Matching powers in a factorization for a cosine potential between two walls

(a) A particle on 0 < θ < π, with ψ = 0 at both ends, has H = −d²/dθ² + V with V = −6 − 2 cos θ − (57/8) cos 2θ − (9/4) cos 3θ − (9/8) cos 4θ (ħ²/2m = 1). E₀ is its lowest energy. Choose the factorization so as to cancel as much of V as possible. Does it give E₀ exactly?
(b) As in (a), with V = −6 − (3/2) cos θ − (57/8) cos 2θ − (9/4) cos 3θ − (9/8) cos 4θ.

Bounds are rounded outwards (lower ones down, upper ones up). Gaps and percentages come from the rounded numbers as printed.

(a) Writing ψ = f(θ) sin θ turns H into −∇² + V on f, where ∇²f = f″ + 2f′ cot θ, with weight sin²θ, and V gains the constant 1. With c = cos θ ∈ [−1, 1] and the constant 1 included, V = −9c⁴ − 9c³ − 21c²/4 + 19c/4 + 1.

For real W(θ), integrating ‖f′ + Wf‖² by parts gives H = A†A + U, with A = d/dθ + W and U = V + div W − W², where div W = W′ + 2W cot θ. As A†A ≥ 0, E₀ ≥ inf U, and a number lies under U if the difference can be written with no negative term. Take W = (ac + b) sin θ, and cancel the coefficients in U of
  c⁴: a² − 9 = 0, take a = 3
  c³: 2ab − 9 = 6b − 9 = 0, so b = 3/2

With W = (3c + 3/2) sin θ,
  div W = 12c² + 9c/2 − 3 and W² = −9c⁴ − 9c³ + 27c²/4 + 9c + 9/4
  U = c/4 − 17/4
  U + 9/2 = c/4 + 1/4 = (1/4)(c + 1) ≥ 0
so E₀ ≥ −9/2 = −4.5, though not with equality, as U isn't constant.

It pays to cancel less. For W = (13c/4 + 5/4) sin θ,
  div W = 13c² + 15c/4 − 13/4 and W² = −169c⁴/16 − 65c³/8 + 9c² + 65c/8 + 25/16
  U = 25c⁴/16 − 7c³/8 − 5c²/4 + 3c/8 − 61/16
  U + 62/15 = 25c⁴/16 − 7c³/8 − 5c²/4 + 3c/8 + 77/240 = (25/16)(c² − 7c/25 − 9/20)² + (27/800)(c − 5/18)² + 7/3840 ≥ 0
so E₀ ≥ −62/15 > −4.14.

Upper bound. The mean energy of any trial state is at least E₀. Take f = 1 − 2c, so that f′ = 2 sin θ. Averaging over the normalized measure, ⟨cⁿ⁺²⟩/⟨cⁿ⟩ = (n + 1)/(n + 4) and odd moments vanish, so ⟨c²⟩ = 1/4, ⟨c⁴⟩ = 1/8 and ⟨c⁶⟩ = 5/64. Then
  norm = ⟨4c² − 4c + 1⟩ = 1 + 1 = 2
  kinetic = ⟨−4c² + 4⟩ = −1 + 4 = 3
  potential = ⟨−36c⁶ + 6c⁴ + 31c³ − 81c²/4 + 3c/4 + 1⟩ = −45/16 + 3/4 − 81/16 + 1 = −49/8
and E₀ ≤ (3 − 49/8)/2 = −25/16 < −1.56.

A more flexible state does better. Take f = 1 + c + 5c², so that f′ = (−10c − 1) sin θ. With ⟨c⁸⟩ = 7/128 as well,
  norm = ⟨25c⁴ + 10c³ + 11c² + 2c + 1⟩ = 25/8 + 11/4 + 1 = 55/8
  kinetic = ⟨−100c⁴ − 20c³ + 99c² + 20c + 1⟩ = −25/2 + 99/4 + 1 = 53/4
  potential = ⟨−225c⁸ − 315c⁷ − 1281c⁶/4 − 203c⁵/4 − 49c⁴/4 + 171c³/4 + 61c²/4 + 27c/4 + 1⟩ = −1575/128 − 6405/256 − 49/32 + 61/16 + 1 = −8715/256
and E₀ ≤ (53/4 − 8715/256)/(55/8) = −5323/1760 < −3.02.

So −4.14 ≤ E₀ ≤ −3.02, a gap of 7.8% of the zero-point energy (14.4). Numerically (uncertified) E₀ ≈ −4.059. On the same scale the lower bounds −4.50 and −4.14 miss it by 3.1% and 0.56%, and the upper bounds −1.56 and −3.02 by 17% and 7.2%.

(b) With c = cos θ ∈ [−1, 1] and the constant 1 included, V = −9c⁴ − 9c³ − 21c²/4 + 21c/4 + 1.

Take W = (ac + b) sin θ, and cancel the coefficients in U of
  c⁴: a² − 9 = 0, take a = 3
  c³: 2ab − 9 = 6b − 9 = 0, so b = 3/2

With W = (3c + 3/2) sin θ,
  div W = 12c² + 9c/2 − 3 and W² = −9c⁴ − 9c³ + 27c²/4 + 9c + 9/4
  U = 3c/4 − 17/4
  U + 5 = 3c/4 + 3/4 = (3/4)(c + 1) ≥ 0
so E₀ ≥ −5, though not with equality, as U isn't constant.

It pays to cancel less. For W = (7c/2 + 1) sin θ,
  div W = 14c² + 3c − 7/2 and W² = −49c⁴/4 − 7c³ + 45c²/4 + 7c + 1
  U = 13c⁴/4 − 2c³ − 5c²/2 + 5c/4 − 7/2
  U + 35/8 = 13c⁴/4 − 2c³ − 5c²/2 + 5c/4 + 7/8 = (13/4)(c² − 4c/13 − 1/2)² + (23/52)(c + 13/46)² + 5/184 ≥ 0
so E₀ ≥ −35/8 > −4.38.

Upper bound. Take f = 1 − 2c, so that f′ = 2 sin θ. Averaging over the normalized measure, ⟨cⁿ⁺²⟩/⟨cⁿ⟩ = (n + 1)/(n + 4) and odd moments vanish, so ⟨c²⟩ = 1/4, ⟨c⁴⟩ = 1/8 and ⟨c⁶⟩ = 5/64. Then
  norm = ⟨4c² − 4c + 1⟩ = 1 + 1 = 2
  kinetic = ⟨−4c² + 4⟩ = −1 + 4 = 3
  potential = ⟨−36c⁶ + 6c⁴ + 33c³ − 89c²/4 + 5c/4 + 1⟩ = −45/16 + 3/4 − 89/16 + 1 = −53/8
and E₀ ≤ (3 − 53/8)/2 = −29/16 < −1.81.

A more flexible state does better. Take f = 1 + 4c², so that f′ = −8c sin θ. With ⟨c⁸⟩ = 7/128 as well,
  norm = ⟨16c⁴ + 8c² + 1⟩ = 2 + 2 + 1 = 5
  kinetic = ⟨−64c⁴ + 64c²⟩ = −8 + 16 = 8
  potential = ⟨−144c⁸ − 144c⁷ − 156c⁶ + 12c⁵ − 35c⁴ + 33c³ + 11c²/4 + 21c/4 + 1⟩ = −63/8 − 195/16 − 35/8 + 11/16 + 1 = −91/4
and E₀ ≤ (8 − 91/4)/5 = −59/20 = −2.95.

So −4.38 ≤ E₀ ≤ −2.95, a gap of 10% of the zero-point energy (14.3). Numerically (uncertified) E₀ ≈ −3.691. On the same scale the lower bounds −5.00 and −4.38 miss it by 9.2% and 4.8%, and the upper bounds −1.81 and −2.95 by 13% and 5.2%.